Ground-state bootstrap of a Kerr oscillator with four-photon driving

A bosonic mode a has, with no cut-off on the number of quanta,
  H = a†²a² − 3a†a − 0.1(a†⁴ + a⁴).
Bound its lowest eigenvalue E₀ on both sides.

Bounds, including derived ones, are rounded outwards (lower ones down, upper ones up). Widths, growth factors and percentages come from the printed numbers, and keep two significant digits.

H conserves a†a modulo 4. Means are taken in a ground state, averaged over all phase rotations that fix H and complex conjugation, so they are real. The equation of motion is
  [a, H] = −0.4a†³ + 2a†a² − 3a
For y(m, n) = ⟨a†ᵐaⁿ⟩, stationarity is the recursion
  0.4n y(m + 3, n − 1) + 2(m − n) y(m + 1, n + 1) − 0.4m y(m − 1, n + 3) + 0.6n(n − 1) y(m + 2, n − 2) + (m − n)(m + n − 4) y(m, n) − 0.6m(m − 1) y(m − 2, n + 2) + 0.4n(n − 2)(n − 1) y(m + 1, n − 3) − 0.4m(m − 2)(m − 1) y(m − 3, n + 1) + 0.1n(n − 3)(n − 2)(n − 1) y(m, n − 4) − 0.1m(m − 3)(m − 2)(m − 1) y(m − 4, n) = 0
Some of its first cases, as ⟨[O, H]⟩ = 0, are
  O = a⁴: 8⟨a†a⁵⟩ − 1.6⟨a†³a³⟩ − 7.2⟨a†²a²⟩ − 9.6⟨a†a⟩ − 2.4 = 0
  O = a†a⁵: 0.4⟨a⁸⟩ + 8⟨a†²a⁶⟩ − 2⟨a†⁴a⁴⟩ + 8⟨a†a⁵⟩ − 12⟨a†³a³⟩ − 24⟨a†²a²⟩ − 12⟨a†a⟩ = 0
No operator lowers the ground energy, so ⟨O†[H, O]⟩ ≥ 0:
  O = a: 0.4⟨a⁴⟩ − 2⟨a†²a²⟩ + 3⟨a†a⟩ ≥ 0
  O = a†: −0.4⟨a⁴⟩ + 2⟨a†²a²⟩ + ⟨a†a⟩ − 3 ≥ 0
  O = a†a: 1.6⟨a⁴⟩ ≥ 0
  O = a²: 0.8⟨a†a⁵⟩ − 4⟨a†³a³⟩ + 1.2⟨a⁴⟩ + 4⟨a†²a²⟩ ≥ 0
  O = a†²: −0.8⟨a†a⁵⟩ + 4⟨a†³a³⟩ − 2.8⟨a⁴⟩ + 20⟨a†²a²⟩ + 8⟨a†a⟩ − 8 ≥ 0

A product of two consecutive integers is nonnegative, so it may be subtracted:
  H − 0.0063(a†a − 1)(a†a − 2) − 0.66(a†a − 2)(a†a − 3) − 0.095(a†a − 3)(a†a − 4) = −0.1(a†⁴ + a⁴) + 0.2387a†²a² + 0.2226a†a − 5.1126
This equals −5.2239 + v†Gv, where the positive pivots of G's Gaussian elimination show that it is a sum of squares:
  v = (a², a†²), G = [0.18305, −0.1; −0.1, 0.05565], pivots ≈ 0.18, 0.0010
So E₀ ≥ −5.2239. With squares only, the optimum has ⟨(a†a − 2)(a†a − 3)⟩ = −0.23, which no whole number of quanta allows. Imposing (a†a − 1)(a†a − 2) ≥ 0, (a†a − 2)(a†a − 3) ≥ 0 and (a†a − 3)(a†a − 4) ≥ 0, chosen near the mean number of quanta that diagonalization gives, closes 10% of its distance from the best upper bound found below.

By themselves, squares O†O with O above degree 2 add nothing, since their leading terms can't cancel. They count in the rows that impose both ⟨O†O⟩ ≥ 0 and ⟨O†[H, O]⟩ ≥ 0, which do not use the products. The table has the least and greatest ⟨H⟩ that the constraints allow, for all O up to a degree, from exactly checked semidefinite duals. The width between them is relative to 1.42, the best upper bound's gain over the best coherent state, whose energy is about −2.812.

constraints | free moments | lower | upper | width | seconds
squares only | 3 | −5.31 | none | — | 0.03
squares and such products | 3 | −5.20 | none | — | 0.04
both, degree 2 | 4 | −5.31 | −1.12 | 3.0 | 0.06
both, degree 3 | 6 | −4.70 | −1.90 | 2.0 | 0.08
both, degree 4 | 7 | −4.245 | −2.43 | 1.3 | 0.09
both, degree 5 | 9 | −4.233372 | −3.93 | 0.21 | 0.1
both, degree 6 | 10 | −4.23335134 | −4.2295 | 0.0027 | 0.2
both, degree 7 | 12 | −4.23335134 | −4.23335133 | 7.0×10⁻⁹ | 0.3

A trial state with 70 oscillator states gives E₀ ≤ −4.23335133. With constraints left out at degree 6, each bound's distance from the opposite end of the best interval, [−4.23335134, −4.23335133], grows by the factor in brackets:

restriction | lower | upper
O above degree 2 only annihilates | −4.55 (×3.2×10⁷) | −1.12 (×810)
O above degree 2 has at most one creation operator | −4.54 (×3.1×10⁷) | −1.12 (×810)
⟨O†[H, O]⟩ ≥ 0 only to degree 5, stationarity kept | −4.23335134 (×1.0) | −4.2295 (×1.0)
⟨O†O⟩ only to degree 5 | −4.23335134 (×1.0) | −3.99 (×63)

With ⟨H⟩ at most the trial state's energy, the constraints bound other means, beside uncertified values.

mean of | certified at degree 6 | an optimum with squares only
a†a | [2.06115, 2.06116] | 2.63
a†²a² | [2.43445, 2.43446] | 4.29

The best coherent state, rounded to a = 1.4, gives E₀ ≤ −2.806. On the Fock states |2⟩, |6⟩, |10⟩,
  H = [−4, −0.6√10, 0; −0.6√10, 12, −1.2√35; 0, −1.2√35, 60],
and the vector (1, 0.12, 0.01) gives E₀ ≤ −4.2322. The ratio ⟨a†²a²⟩/⟨a†a⟩² is in [0.5730, 0.5731], so the number distribution is narrower than Poisson's.